The anatomy of a DQG certificate for quintet Sc₂, (4e, 11o)

The bond length is set to 2.65 Å. H is the Coulomb Hamiltonian of 4 electrons in the 11 natural orbitals of a ⁵Au CASSCF/def2-SVP solution, with 19 inner orbitals (6 ag, 2 b₂g, 2 b₃g, 5 b₁u, 2 b₂u, 2 b₃u) kept full. This finite model is defined by its integrals in double precision, and its lower bounds say nothing about the continuum.

Orbitals (D2h labels; main atomic weights; outer means beyond the valence shells):
1 (b₁u): σ*; Sc 4s 96%
2 (b₂u), 3 (b₃u): π; Sc 3d 87%, non-valence 13%
4 (ag): σ; Sc 3d 96%
5 (b₁u): σ*; Sc 3d 97%
6 (b₂g), 7 (b₃g): π*; Sc 3d 95%
8 (ag): outer Sc pσ
9 (b₁u), 10 (au): δ*; Sc 3d 100%
11 (b₁g): δ; Sc 3d 100%

The determinant Φ with occupations |11110000000⟩ and unpaired spins up lies at −1519.1568 hartree. E is H's lowest quintet eigenvalue, in millihartree (mEh) from there, and −E will be called the correlation energy. Which spin and symmetry blocks of the D, Q and G conditions carry the lower bound, and which squares hold its slack?

Energy bounds are rounded outwards (lower ones down, upper ones up). The gaps and percentages that follow come from the printed numbers, except the channels' shares in Φ and Ψ, which are rounded to add up to 100%.

⟨H⟩ is linear in the one- and two-electron density matrices (the moments), so its minimum under conditions that every state obeys is a lower bound, here certified in interval arithmetic. The minimizing moments are called the optimum. With annihilators a, occupations n = a†a and their total N, ⟨B†B⟩ ≥ 0 for any linear combination B of monomials aa (D), a†a† (Q) or a†a (G). For aaa (T1) or a†aa (T2), the three-electron terms cancel in ⟨B†B + BB†⟩ ≥ 0. T2′ is ⟨B†B + CC†⟩ ≥ 0, where C is of type a†aa and B adds single annihilators to it. The moments are averaged over the quintet (Φ's and Ψ's below, too), and obey the sum rules ⟨S²⟩ = 6 and ⟨X(N − 4)⟩ = 0 for X = 1 or a†a. So the 4 electrons form 0 singlet and 6 triplet pairs, and the 18 holes 42 and 111. The singlet operators are P(p,q) = (a_p↑a_q↓ + a_q↑a_p↓)/√2, P(p,p) = a_p↑a_p↓ and C(p,q) = (a†_p↑a_q↑ + a†_p↓a_q↓)/√2, and the triplets are represented by R(p,q) = a_p↑a_q↑ and M(p,q) = a†_p↑a_q↓. Each condition thus splits into a singlet and a triplet channel, which are matrices with a row for each operator.

Full CI (42 ⁵Au functions) gives a state Ψ with the leading weights |11110000000⟩ 0.868, |11001100000⟩ 0.051, |10101010000⟩ 0.051, |10010110000⟩ 0.011, |00001111000⟩ 0.0037, |01101001000⟩ 0.0030 and occupations 0.988, 0.926, 0.926, 0.885, 0.109, 0.072, 0.072, 0.014, 0.003, 0.003, 0.001. Ψ proves E ≤ −83.94 and is numerically exact, so a lower bound's gap to that is its own slack. DQG gives E ≥ −91.29 in 0.2 s, a gap of 7.35 mEh, or 8.8% of the correlation energy.

The multipliers found write H − L = Σ w B†B, with L the bound and w ≥ 0 in mEh, up to the sum rules and the spin average. So in Φ the squares add up to −L = 91.29 mEh. These are the largest, with the leading terms of each normalized B (all such details are uncertified).
block | terms of B that annihilate Φ | its other terms | w | ⟨B†B⟩ in Φ | product
G singlet B₁u | 0.48 C(4,5) − 0.43 C(2,7) − 0.43 C(3,6) + … | 0.23 C(5,4) − 0.19 C(6,3) − 0.19 C(7,2) + 0.07 C(8,1) | 1212 | 0.063 | 76.4
D triplet B₂u | 0.69 R(5,7) + 0.49 R(6,10) − 0.34 R(7,9) + … | 0.24 R(2,4) | 219 | 0.019 | 4.16
D triplet B₃u | 0.69 R(5,6) + 0.49 R(7,10) + 0.34 R(6,9) + … | 0.24 R(3,4) | 219 | 0.019 | 4.16
G singlet B₁u | 0.58 C(1,4) − 0.42 C(5,8) + 0.34 C(2,7) + … | −0.19 C(5,4) − 0.05 C(6,3) − 0.05 C(7,2) + … | 116 | 0.020 | 2.32
That is 95% of the sum.

In Ψ they add up to the gap, and the bound would be exact if every B annihilated Ψ. These are the largest there.
block | terms of B that annihilate Φ | its other terms | w | ⟨B†B⟩ in Ψ | product
G singlet B₁u | 0.48 C(4,5) − 0.43 C(2,7) − 0.43 C(3,6) + … | 0.23 C(5,4) − 0.19 C(6,3) − 0.19 C(7,2) + 0.07 C(8,1) | 1212 | 0.0044 | 5.33
G singlet Au | 0.67 C(2,6) + 0.67 C(3,7) + 0.24 C(4,10) + … | −0.11 C(6,2) − 0.11 C(7,3) + 0.06 C(10,4) + … | 90.8 | 0.0032 | 0.291
G singlet B₁u | 0.63 C(2,7) − 0.63 C(3,6) − 0.41 C(4,9) + … | 0.10 C(6,3) − 0.10 C(7,2) − 0.04 C(9,4) | 67.5 | 0.0030 | 0.203
G singlet B₁u | 0.58 C(1,4) − 0.42 C(5,8) + 0.34 C(2,7) + … | −0.19 C(5,4) − 0.05 C(6,3) − 0.05 C(7,2) + … | 116 | 0.0016 | 0.186
That is 82% of the sum.

Each channel's share of those two sums, over all its squares before rounding, and the bound without it:
channel | rows | in Φ | in Ψ | E ≥ without it | factor on the gap
D singlet | 66 | < 1% | < 1% | −182.2 | ×13.4
D triplet | 55 | 11% | 11% | −97.27 | ×1.81
Q singlet | 66 | < 1% | < 1% | −91.29 | ×1.00
Q triplet | 55 | < 1% | < 1% | −91.29 | ×1.00
G singlet | 121 | 89% | 89% | −479 | ×53.7
G triplet | 121 | < 1% | < 1% | −91.29 | ×1.00

Without the G singlet, the optimum violates G, for example on orbitals 4 [σ], 5 [σ*], 10 [δ*] and 11 [δ]. Take B₁ = a†₁₁↑a₄↑ and B₂ = a†₁₀↑a₅↑.
rounded mean of | Ψ | optimum
B₁†B₁ = n₄↑(1−n₁₁↑) = n₄↑ − n₄↑n₁₁↑ | 0.443 | 0.117
B₂†B₂ = n₅↑(1−n₁₀↑) = n₅↑ − n₅↑n₁₀↑ | 0.055 | 0.112
B₁†B₂ = a†₄↑a₁₁↑a†₁₀↑a₅↑ = −a†₄↑a†₁₀↑a₁₁↑a₅↑ | 0.000 | 0.551
In the last column the cross term's size exceeds the Cauchy–Schwarz limit √(0.117×0.112) = 0.114. For B = B₁ − B₂, ⟨B†B⟩ = 0.117 + 0.112 − 2×0.551 = −0.873, against 0.498 in Ψ.

Without the D singlet, the optimum violates D, for example on orbitals 1 [σ*] and 8 [outer Sc pσ]. Take B₁ = a₈↓a₈↑ and B₂ = a₁↓a₁↑.
rounded mean of | Ψ | optimum
B₁†B₁ = n₈↑n₈↓ | 0.000 | 0.011
B₂†B₂ = n₁↑n₁↓ | 0.000 | −0.007
B₁†B₂ = a†₈↑a†₈↓a₁↓a₁↑ | 0.000 | −0.131
The last column's −0.007 for B₂ is already impossible, and the cross term makes it worse. For B = B₁ + B₂, ⟨B†B⟩ = 0.011 − 0.007 − 2×0.131 = −0.258, against 0.000 in Ψ.

Without the D triplet, the optimum violates D, for example on orbitals 9 [δ*] and 11 [δ]. For B = a₁₁↑a₉↑, B†B = n₉↑n₁₁↑ has the rounded mean 0.000 in Ψ, but −0.018 in that optimum.

Dropping a single symmetry block of G gives these lower bounds, and factors on the gap.
symmetry | rows | singlet | triplet
Ag | 19 | −92.33 (×1.14) | −91.29 (×1.00)
B₁g | 14 | −91.35 (×1.01) | −91.29 (×1.00)
B₂g | 14 | −91.31 (×1.00) | −91.29 (×1.00)
B₃g | 14 | −91.31 (×1.00) | −91.29 (×1.00)
Au | 14 | −91.41 (×1.02) | −91.29 (×1.00)
B₁u | 18 | −428 (×46.8) | −91.29 (×1.00)
B₂u | 14 | −91.38 (×1.01) | −91.29 (×1.00)
B₃u | 14 | −91.38 (×1.01) | −91.29 (×1.00)

Adding three-index channels to DQG, one at a time:
added | rows | E ≥ | gap closed | seconds
T1 doublet | 440 | −91.29 | 0% | 0.5
T1 quartet | 165 | −91.29 | 0% | 0.2
T2′ doublet | 1342 | −86.93 | 59% | 3.8
T2′ quartet | 605 | −91.29 | 0% | 0.7
all four | 2552 | −86.93 | 59% | 5.0